Choosing N-representability conditions beyond P, Q and G: 6 electrons in 8 orbitals of Si₅ as a trigonal bipyramid with edges of 2.25 Å

Si₅, as a trigonal bipyramid (apexes last) with edges of 2.25 Å. We keep 6 electrons in 8 localized RHF/6-31G orbitals, and freeze the other 64. Filled in the mean field: 1 = sp(Si3), 2 = σ(Si4–Si3–Si5), 3 = σ(Si4–Si2–Si5). Empty: 4 = p(Si3), 5 = σ*(Si2–Si4), 6 = σ*(Si2–Si5), 7 = σ*(Si3–Si4), 8 = σ*(Si3–Si5).

H = Σ h_pq E_pq + ½ Σ (pq|rs)(E_pq E_rs − δ_qr E_ps), where E_pq = a_p†a_q + b_p†b_q, and a and b annihilate up and down electrons. Our bounds are for this finite model, defined by these rounded integrals, with h_pq = h_qp, (pq|rs) = (qp|rs) = (rs|pq) and all others zero. Repulsion integrals under 10 were replaced by their mean field. All energies are in millihartree.
h11 = −1842, h22 = −1841, h33 = −1647, h44 = −1566, h55 = −1159, h66 = −1159, h77 = −1284, h88 = −1284, h14 = −11, h15 = 19, h16 = 19, h17 = −67, h18 = −67, h23 = −125, h27 = −96, h28 = 96, h35 = −4, h36 = 4, h45 = −5, h46 = −5, h47 = 15, h48 = 15, h56 = −50, h57 = 17, h58 = 7, h67 = 7, h68 = 17, h78 = 18
(11|11) = 404, (11|22) = 311, (11|33) = 193, (11|44) = 349, (11|55) = 188, (11|66) = 188, (11|77) = 264, (11|88) = 264, (22|22) = 341, (22|33) = 232, (22|44) = 294, (22|55) = 225, (22|66) = 225, (22|77) = 287, (22|88) = 287, (33|33) = 340, (33|44) = 212, (33|55) = 282, (33|66) = 282, (33|77) = 227, (33|88) = 227, (44|44) = 361, (44|55) = 199, (44|66) = 199, (44|77) = 255, (44|88) = 255, (55|55) = 331, (55|66) = 194, (55|77) = 277, (55|88) = 171, (66|66) = 331, (66|77) = 171, (66|88) = 277, (77|77) = 327, (77|88) = 204, (88|88) = 327
(12|12) = 47, (14|14) = 65, (17|17) = 25, (18|18) = 25, (24|24) = 11, (27|27) = 55, (28|28) = 55, (35|35) = 55, (36|36) = 55, (47|47) = 11, (48|48) = 11, (57|57) = 14, (68|68) = 14, (78|78) = 11
(11|14) = 11, (11|15) = −19, (11|16) = −19, (11|17) = 28, (11|18) = 28, (11|27) = 60, (11|28) = −60, (11|78) = −36, (22|17) = 12, (22|18) = 12, (22|23) = 14, (22|27) = 27, (22|28) = −27, (22|35) = −12, (22|36) = 12, (22|78) = −16, (33|23) = 14, (33|27) = −13, (33|28) = 13, (33|35) = 27, (33|36) = −27, (33|56) = −17, (44|14) = −10, (44|15) = −13, (44|16) = −13, (44|17) = 27, (44|18) = 27, (44|27) = 47, (44|28) = −47, (44|78) = −23, (55|12) = 21, (55|13) = −10, (55|15) = 12, (55|27) = −47, (55|28) = −18, (55|35) = −30, (55|36) = −46, (66|12) = −21, (66|13) = 10, (66|16) = 12, (66|27) = 18, (66|28) = 47, (66|35) = 46, (66|36) = 30, (77|12) = 30, (77|17) = 17, (77|27) = −27, (77|28) = −45, (77|35) = −45, (77|36) = −18, (88|12) = −30, (88|18) = 17, (88|27) = 45, (88|28) = 27, (88|35) = 18, (88|36) = 45
(12|17) = 27, (12|18) = −27, (12|27) = −16, (12|28) = −16, (12|35) = −11, (12|36) = −11, (14|47) = 15, (14|48) = 15, (17|18) = −13, (17|28) = −12, (18|27) = 12, (27|35) = 23, (27|36) = 16, (27|78) = −15, (28|35) = 16, (28|36) = 23, (28|78) = 15, (35|56) = −15, (36|56) = 15

How cheaply can we bound the energy E of the lowest singlet to within 1? The variational 2-RDM (two-electron reduced density matrix) lower bound, or bootstrap, is a semidefinite program. Its unknowns are the one- and two-body moments (expectation values), and it minimizes ⟨H⟩ under conditions that the true state meets. The moments that it finds, the minimizer, need not be those of any state. They can be taken real, and averaged over spin rotations. We start with the sum rules ⟨N⟩ = 6, ⟨E_pq N⟩ = 6⟨E_pq⟩ and ⟨S²⟩ = 0, and with ⟨O†O⟩ ≥ 0 for every O that removes two electrons (the P condition), adds two (Q) or moves one (G). At each step we try further conditions, going on to larger ones, up to a limit, if none gains much. We shortlist them by their results, and from that list keep the cheapest that meets the target, or else the cheapest that gains at least three quarters as much as the best.

For orbital 1, say, α1 = a1†a1, β1 = b1†b1, α1′ = 1 − α1, n1 = E11, m1 = 2 − n1, S1 is its spin, and z1 and s1 project on zero and single occupation. A configuration lists the number of electrons in each orbital. The upper bound comes from a truncated configuration-interaction (CI) trial state, here CISDT (up to three electrons moved from 22200000), at −6754.87. Its main configurations, with their weights rounded down, are 22200000 96.2%, 02220000 1.0%, 22002000 0.33%, 22000200 0.33%, 20200020 0.30%, 20200002 0.30%. We build several such states with the help of full CI, which is affordable here, and pick one with a small error. Full CI also guides the search, by showing how much is left to gain. Numbers are computed in floating point unless they are called proved. Proved bounds are rounded outwards. Unproved energies and gains can be off by 1 in their last digit, as we round them so that they add up. Working uses the printed numbers, an expectation value given without working uses the unrounded moments, and a 0 may be a small number rounded.

Step 1. P, Q and G give −6759.52, which leaves a gap of 4.65. We show a few of the moments, rounded, in units of 10⁻⁴. We mostly pick ones that differ a lot from the trial state's, or that a test below depends on.
moment | meaning | trial state | minimizer
z1 | sp(Si3) empty | 119 | 158
m1m3 | holes in sp(Si3) times holes in σ(Si4–Si2–Si5) | 2 | 410
m3n4 | holes in σ(Si4–Si2–Si5) times electrons in p(Si3) | 1 | 259
S1·S2 | spin correlation of sp(Si3) and σ(Si4–Si3–Si5) | 4 | 29
S1·S7 | spin correlation of sp(Si3) and σ*(Si3–Si4) | −10 | −21
E41² | a pair from sp(Si3) to p(Si3) | −2033 | −2264
E71E82 | electrons from sp(Si3) to σ*(Si3–Si4) and from σ(Si4–Si3–Si5) to σ*(Si3–Si5) | 724 | 1028
Against the trial state, the minimizer changes the terms of H that move no electrons by +8.8. Among the others, it saves most on moving a pair from sp(Si3) to p(Si3) (−1.5), then two electrons from sp(Si3) and σ(Si4–Si3–Si5) to σ*(Si3–Si4) and σ*(Si3–Si5) (−1.5), then a pair from σ(Si4–Si3–Si5) to σ*(Si3–Si4) (−1.1).
With K = n4 + n5 + n6 + n7 + n8 electrons excited, ⟨K(K − 1)⟩/⟨K⟩ would be 1 for double excitations alone. It is 1.01 in the trial state and 2.39 in the minimizer, whose excitations come in larger bunches.

Erdahl's T1 condition is ⟨O†O + OO†⟩ ≥ 0 for any sum O of products of three annihilators. The three-body terms cancel. T2 is like T1, but for products of a creator followed by two annihilators. The negative eigenvalues of the whole T1 matrix, over spin orbitals, add up to −1124 in those units, with most weight on products of the orbitals 237 (8%), 238 (8%), 127 (6%) and 128 (6%). Those of T2 add up to −9237, led by 1†34 (2%), 1†12 (2%), 1†14 (1%) and 3†14 (1%).

To find the numbered tests, we scan thousands of simple inequalities at the minimizer, and pick a few that it breaks, favouring short ones with a large estimated gain.

(1) The spin of σ(Si4–Si3–Si5) can couple to sp(Si3) only while that holds one electron, and S1·S2 is −¾ in a singlet and ¼ in a triplet. So S1·S2 ≤ ¼ s1.
⟨¼ s1 − S1·S2⟩ = ¼(26) − 29 = −22.5, which is impossible. The trial state gives 1.8.

(2) The spin of sp(Si3) can't pair fully with σ*(Si3–Si4) and σ*(Si3–Si5) at once. They have spin j ≤ 1, and its product with a spin ½ is at least −(j + 1)/2. So S1·(S7 + S8) ≥ −s1.
⟨s1 + S1·S7 + S1·S8⟩ = 26 + (−21) + (−21) = −16, which is impossible. The trial state gives 2.7. Mixing in 16/18.7 ≈ 86% of the trial state would repair it, so alone it can close at most that much of the gap.

T2′ extends T2 by letting each of its two squares add its own single annihilators, on any of the same orbitals, to O. Braces limit O to some orbitals. Three sets in braces give the orbitals for each of O's three factors. We can ask that a few orbitals have a positive reduced density matrix, with only the electron numbers and spins that the other orbitals can complete. Its higher moments are new unknowns, shared with any other condition on those orbitals.
A condition's cost is its number of Lagrange multipliers: one for an equation or inequality, and r(r + 1)/2 for each spin block with r rows, which makes 6304 for P, Q and G. Its least eigenvalue is that of its matrix at the current minimizer, in the moments' units, with a row for each distinct product of operators. Its gain is the rise in the bound when we add it and solve again. A density matrix has a row for each allowed state. Higher moments are chosen to make the least eigenvalue as large as possible, even where kept conditions share them.
To search for good orbitals for a type of condition, we estimate the gains of many choices, solve with up to three of the most promising, and list the best. Other candidates may just take the orbitals of a numbered test. In all we solve with 13 conditions, and list 8.
condition | cost | least eigenvalue | gain
(2) alone | 1 | – | 0.06
(1) alone | 1 | – | 0.16
density matrix of {1,7,8} | 105 | −2.2 | 0.38
T1 on {1,2,7,8} | 220 | −30 | 0.25
T2 on {2,7,8} | 423 | −24 | 0.34
T2′ on {2,7,8} | 606 | −27 | 0.34
T2 on {1,7,8}†{2,8}{1,7,8} | 681 | −36 | 0.79
density matrix of {1,2,7,8} | 902 | −1.2 | 1.76
We keep the density matrix of {1,2,7,8}, and the gap falls to 2.89.

Step 2.
moment | meaning | trial state | minimizer
m1m3 | holes in sp(Si3) times holes in σ(Si4–Si2–Si5) | 2 | 420
m3n4 | holes in σ(Si4–Si2–Si5) times electrons in p(Si3) | 1 | 307
E32 | an electron from σ(Si4–Si3–Si5) to σ(Si4–Si2–Si5) | 62 | 117
E41² | a pair from sp(Si3) to p(Si3) | −2033 | −2218
E32n4 | an electron from σ(Si4–Si3–Si5) to σ(Si4–Si2–Si5), times electrons in p(Si3) | 1 | 144
⟨K(K − 1)⟩/⟨K⟩ is 2.27, against 1.01 in the trial state.

The negative eigenvalues of T1 add up to −936, led by 115 (6%), 116 (6%), 125 (6%) and 126 (6%). Those of T2 add up to −7346, led by 1†34 (3%), 3†15 (2%), 3†16 (2%) and 4†14 (2%).

(3) This tests the amplitude for moving an electron from σ(Si4–Si3–Si5) to σ(Si4–Si2–Si5) with the T2 operators u = E21a4, v = E31a4 and w = E12a4, writing (u,v) for ⟨u†v + vu†⟩.
(u,u) = ⟨m1 − ½ m1m2 − ½ m1n4 + ½ m2n4 − 2 S1·S2⟩ = 315 − ½(125) − ½(519) + ½(96) − 2(7) = 27
(v,v) = ⟨m1 − ½ m1m3 − ½ m1n4 + ½ m3n4 − 2 S1·S3⟩ = 315 − ½(420) − ½(519) + ½(307) − 2(−1) = 1
(w,w) = ⟨m2 − ½ m1m2 + ½ m1n4 − ½ m2n4 − 2 S1·S2⟩ = 304 − ½(125) + ½(519) − ½(96) − 2(7) = 439
(u,v) = ⟨−½ E32n4 + E31E12⟩ = −½(144) + 20 = −52
(u,w) = ⟨E21²⟩ = 88
(v,w) = ⟨E21E31⟩ = 0
For O = 4u + 4v − w, (O,O) = 16(27) + 16(1) + 439 + 32(−52) − 8(88) − 8(0) = −1481, which is impossible. The trial state gives 1233.

Doublet or quartet limits O to that spin.
We solve with 24 conditions, and list 12. From a long list like this one we also drop some at random, but never the best of all.
condition | cost | least eigenvalue | gain
(3) with any coefficients | 6 | −46 | 0.04
T2′ on {1,2} | 81 | 6.4 | 0.00
T2 on {1,2,3}†{4}{1,2} | 99 | −23 | 0.06
T2 on {1,7,8}†{2,8}{1,7,8} | 681 | 1.2 | 0.00
density matrix of {1,3,4,8} | 902 | −2.3 | 0.34
T1 on {1,2,4}{1,2,4}{4,5,6,7,8} | 994 | −39 | 0.14
density matrices of {1,3,4,7} and {1,3,4,8} | 1804 | −2.3 | 0.38
T1 on {1,2,4}{1,2,4,7,8}{1,2,4,5,6,8} | 3409 | −41 | 0.20
T1 on {1,2,3,5,6,7,8} | 6958 | −38 | 0.35
quartet T2 on {1,3,4,5,7,8}†{1,3,4,5,6,8}{2,3,4,5,6,8} | 8001 | −35 | 0.25
all of T1 | 15792 | −55 | 0.81
T2′ on {1,3,4,5,8}†{1,3,8}{1,2,3,4,5,7,8} | 18960 | −116 | 0.41
The last addition has cut the gain of T2 on {1,7,8}†{2,8}{1,7,8} from 0.79 to 0.00. We keep all of T1, and the gap falls to 2.08.

Step 3.
moment | meaning | trial state | minimizer
m1m3 | holes in sp(Si3) times holes in σ(Si4–Si2–Si5) | 2 | 251
m1n5 | holes in sp(Si3) times electrons in σ*(Si2–Si4) | 1 | 117
m3n4 | holes in σ(Si4–Si2–Si5) times electrons in p(Si3) | 1 | 184
E53² | a pair from σ(Si4–Si2–Si5) to σ*(Si2–Si4) | −1138 | −1297
E63² | a pair from σ(Si4–Si2–Si5) to σ*(Si2–Si5) | −1138 | −1297
⟨K(K − 1)⟩/⟨K⟩ is 1.90, against 1.01 in the trial state.

The negative eigenvalues of T2 add up to −1711, led by 4†14 (4%), 5†35 (2%), 6†36 (2%) and 4†44 (2%).

(4) This tests the amplitude for moving a pair from sp(Si3) to p(Si3) with the T2′ operators u = β4a4, v = m1a4, w = m3a4 and x = E41a1.
(u,u) = ⟨α4β4 + α4′β4⟩ = ⟨½ n4⟩ = 126
(v,v) = ⟨m1 + 2 z1⟩ = 559
(w,w) = ⟨m3 + 2 z3⟩ = 482
(x,x) = ⟨1 − m1 − ½ n4 + z1 + ½ m1n4⟩ = 9954
(u,v) = ⟨½ m1n4⟩ = 241
(u,w) = ⟨½ m3n4⟩ = 92
(u,x) = ⟨½ E41²⟩ = −1081
(v,w) = ⟨m1m3⟩ = 251
(v,x) = ⟨E41²⟩ = −2163
(w,x) = 0
For O = 9u + 5v − 4w + 2x, (O,O) = 81(126) + 25(559) + 16(482) + 4(9954) + 90(241) − 72(92) + 36(−1081) − 40(251) + 20(−2163) − 16(0) = −5441, which is impossible. The trial state gives 9323.

We solve with 7 conditions, and list 6.
condition | cost | least eigenvalue | gain
density matrix of {1,3,4} | 105 | −2.9 | 0.12
(4) for every choice of orbitals | 336 | – | 0.02
density matrix of {1,2,3,4} | 902 | −1.1 | 0.21
T2 on {1,2,3,5,6} | 9150 | −16 | 0.17
quartet T2 on {2,3,4,5,6,7}†{1,3,4,5,6,7,8}{2,3,4,5,6,7,8} | 14196 | −8.2 | 0.26
T2′ on {1,3,4,5,8}†{1,3,8}{1,2,3,4,5,7,8} | 18960 | −38 | 0.10
We keep the density matrix of {1,2,3,4}, and the gap falls to 1.87.

Step 4.
moment | meaning | trial state | minimizer
m1m3 | holes in sp(Si3) times holes in σ(Si4–Si2–Si5) | 2 | 102
m3n7 | holes in σ(Si4–Si2–Si5) times electrons in σ*(Si3–Si4) | 50 | 128
m3n8 | holes in σ(Si4–Si2–Si5) times electrons in σ*(Si3–Si5) | 50 | 128
E41² | a pair from sp(Si3) to p(Si3) | −2033 | −2166
E53² | a pair from σ(Si4–Si2–Si5) to σ*(Si2–Si4) | −1138 | −1272
Against the trial state, the minimizer changes the terms of H that move no electrons by +4.83. Among the others, it saves most on moving a pair from sp(Si3) to p(Si3) (−0.87), then a pair from σ(Si4–Si2–Si5) to σ*(Si2–Si4) (−0.74), then a pair from σ(Si4–Si2–Si5) to σ*(Si2–Si5) (−0.74).
⟨K(K − 1)⟩/⟨K⟩ is 1.45, against 1.01 in the trial state.

The negative eigenvalues of T2 add up to −1227, led by 5†36 (2%), 6†35 (2%), 5†35 (2%) and 6†36 (2%).

We solve with 4 conditions, and list 3.
condition | cost | least eigenvalue | gain
density matrix of {2,3,5,6} | 902 | −0.34 | 0.22
quartet T2 on {2,3,4,5,6,7}†{1,3,4,5,6,7,8}{2,3,4,5,6,7,8} | 14196 | −7.6 | 0.22
T2′ on {2,3,5,6,7,8} | 30201 | −29 | 0.55
We keep T2′ on {2,3,5,6,7,8}, and the gap falls to 1.32.

Step 5.
moment | meaning | trial state | minimizer
m2 | holes in σ(Si4–Si3–Si5) | 244 | 279
m3 | holes in σ(Si4–Si2–Si5) | 237 | 273
m1m3 | holes in sp(Si3) times holes in σ(Si4–Si2–Si5) | 2 | 47
E41² | a pair from sp(Si3) to p(Si3) | −2033 | −2165
E72² | a pair from σ(Si4–Si3–Si5) to σ*(Si3–Si4) | −1079 | −1159
⟨K(K − 1)⟩/⟨K⟩ is 1.22, against 1.01 in the trial state.

The negative eigenvalues of T2 add up to −312, led by 5†35 (3%), 6†36 (3%), 7†14 (2%) and 8†14 (2%).

condition | cost | least eigenvalue | gain
T2 on {1,2,3,5,6} | 9150 | −1.1 | 0.00
T2 on {1,2,3,4,5,6,7,8}†{2,3,5,7,8}{1,2,3,5,7,8} | 46600 | −3.9 | 0.11
We keep T2 on {1,2,3,4,5,6,7,8}†{2,3,5,7,8}{1,2,3,5,7,8}, and the gap falls to 1.21.

In one more step we solve with 3 conditions, but the one that we would keep narrows the gap by only 4%. We stop without it.

These five additions cost 94397, and fall short of the target. Leaving out each addition in turn would lose 0.15, 0.15, 0.10, 0.21 and 0.11. For comparison, P, Q and G would leave 2.92 with all of T1 at a cost of 15792, or 0.68 with all of T2′ at a cost of 164856.

For the conditions that we kept, the Lagrange multipliers write H as a constant plus terms with nonnegative expectation values (a sum-of-squares certificate, too long to print). Rounding them and the trial state, checking in exact arithmetic and rounding the result outwards proves −6756.08 ≤ E ≤ −6754.87.
Evaluating the certificate in the trial state shows where the remaining gap is, rounded so as to add up: 0.14 in P, 0.09 in Q, 0.44 in G, 0.08 in the density matrix of {1,2,7,8}, 0.07 in all of T1, 0.07 in the density matrix of {1,2,3,4}, 0.17 in T2′ on {2,3,5,6,7,8} and 0.15 in T2 on {1,2,3,4,5,6,7,8}†{2,3,5,7,8}{1,2,3,5,7,8}. Full CI gives −6755.47, so 0.60 of the gap is the trial state's own error.